The Neumann gap of an undecomino

· · A · ·
· · B · ·
· C D E F
G H I · ·
J · K · ·

With ∂ψ/∂n = 0 on the boundary of these 11 unit squares, the continuum −∇² has λ₁ = 0. Bound λ₂. How good are the upper bounds from its area and moments?

Bounds are rounded outwards (lower ones down, upper ones up). Widths and ratios come from the printed bounds.

Let m be the mean of ψ on a square. Over adjacent pairs, Σ(m − m′)² ≤ ∫|∇ψ|², and the variance within the squares is at most ∫|∇ψ|²/π². Adding the variances between and within them gives 1/λ₂ ≤ 1/a + 1/π², where a is the gap of the squares' graph Laplacian.

Dropping HI leaves a tree. Join every pair of squares by its path. By Cauchy–Schwarz, 11/a is at most the largest total length of the paths through one link.

link | smaller side | sizes | each side's summed distances to it | total length
CD | CGHJ | 4, 7 | 6, 9 | 4×7 + 7×6 + 4×9 = 106
CH | GHJ | 3, 8 | 3, 16 | 3×8 + 8×3 + 3×16 = 96
GH | GJ | 2, 9 | 1, 24 | 2×9 + 9×1 + 2×24 = 75
BD | AB | 2, 9 | 1, 16 | 2×9 + 9×1 + 2×16 = 59
DE | EF | 2, 9 | 1, 16 | 2×9 + 9×1 + 2×16 = 59
DI | IK | 2, 9 | 1, 16 | 2×9 + 9×1 + 2×16 = 59
GJ | J | 1, 10 | 0, 33 | 10 + 33 = 43
AB | A | 1, 10 | 0, 25 | 10 + 25 = 35
EF | F | 1, 10 | 0, 25 | 10 + 25 = 35
IK | K | 1, 10 | 0, 25 | 10 + 25 = 35

So a ≥ 11/106 and λ₂ ≥ 0.102. The full Laplacian has the diagonal (1, 2, 2, 4, 2, 1, 2, 3, 3, 1, 1). With 0.241 taken off it, the pivots are 0.759, 0.441, 1.76, 0.925, 0.678, −0.715, 1.76, 1.86, 3.33, 0.0078, 0.10. Only F's is negative, so a > 0.241 and λ₂ ≥ 0.235. From above, try a bilinear ψ with these corner values:

  ·   · −19 −19   ·   ·
  ·   · −16 −15   ·   ·
  ·   4  −4 −10 −16 −20
 19  11   4  −5 −17 −20
 21  18   7   5   ·   ·
 23  24   7   8   ·   ·

Summed from A to K, ∫|∇ψ|² = (76 + 520 + 676 + 600 + 546 + 76 + 328 + 652 + 484 + 118 + 24)/6 = 2050/3, ∫ψ² = (10750 + 4804 + 844 + 804 + 5448 + 12028 + 10870 + 3922 + 502 + 16696 + 1650)/36 = 34159/18 and ∫ψ = −1/2. Without its mean, ψ gives λ₂ ≤ 0.361. On triangles of diameter h, Crouzeix–Raviart elements with Liu's correction, and conforming linear ones, give these lower and upper bounds:

h | edges | lower | upper | width/upper | time
1 | 77 | 0.271 | 0.363 | 25% | 10 ms
1/2 | 286 | 0.294 | 0.330 | 11% | 20 ms
1/4 | 1100 | 0.304 | 0.318 | 4.4% | 40 ms
1/8 | 4312 | 0.3080 | 0.3135 | 1.8% | 0.3 s (also bounding λ₃ to λ₆)

From the picture's lower left corner, the centroid is (49/22, 47/22), the variances of x and y are 1993/1452 and 2041/1452, and their covariance is 65/121. So x + y, less its mean, gives λ₂ ≤ 0.520, which is 1.7 times the table's 0.3135. The disc of equal area (Szegő–Weinberger) gives 1.8412²π/11 ≤ 0.969, or 3.1 times.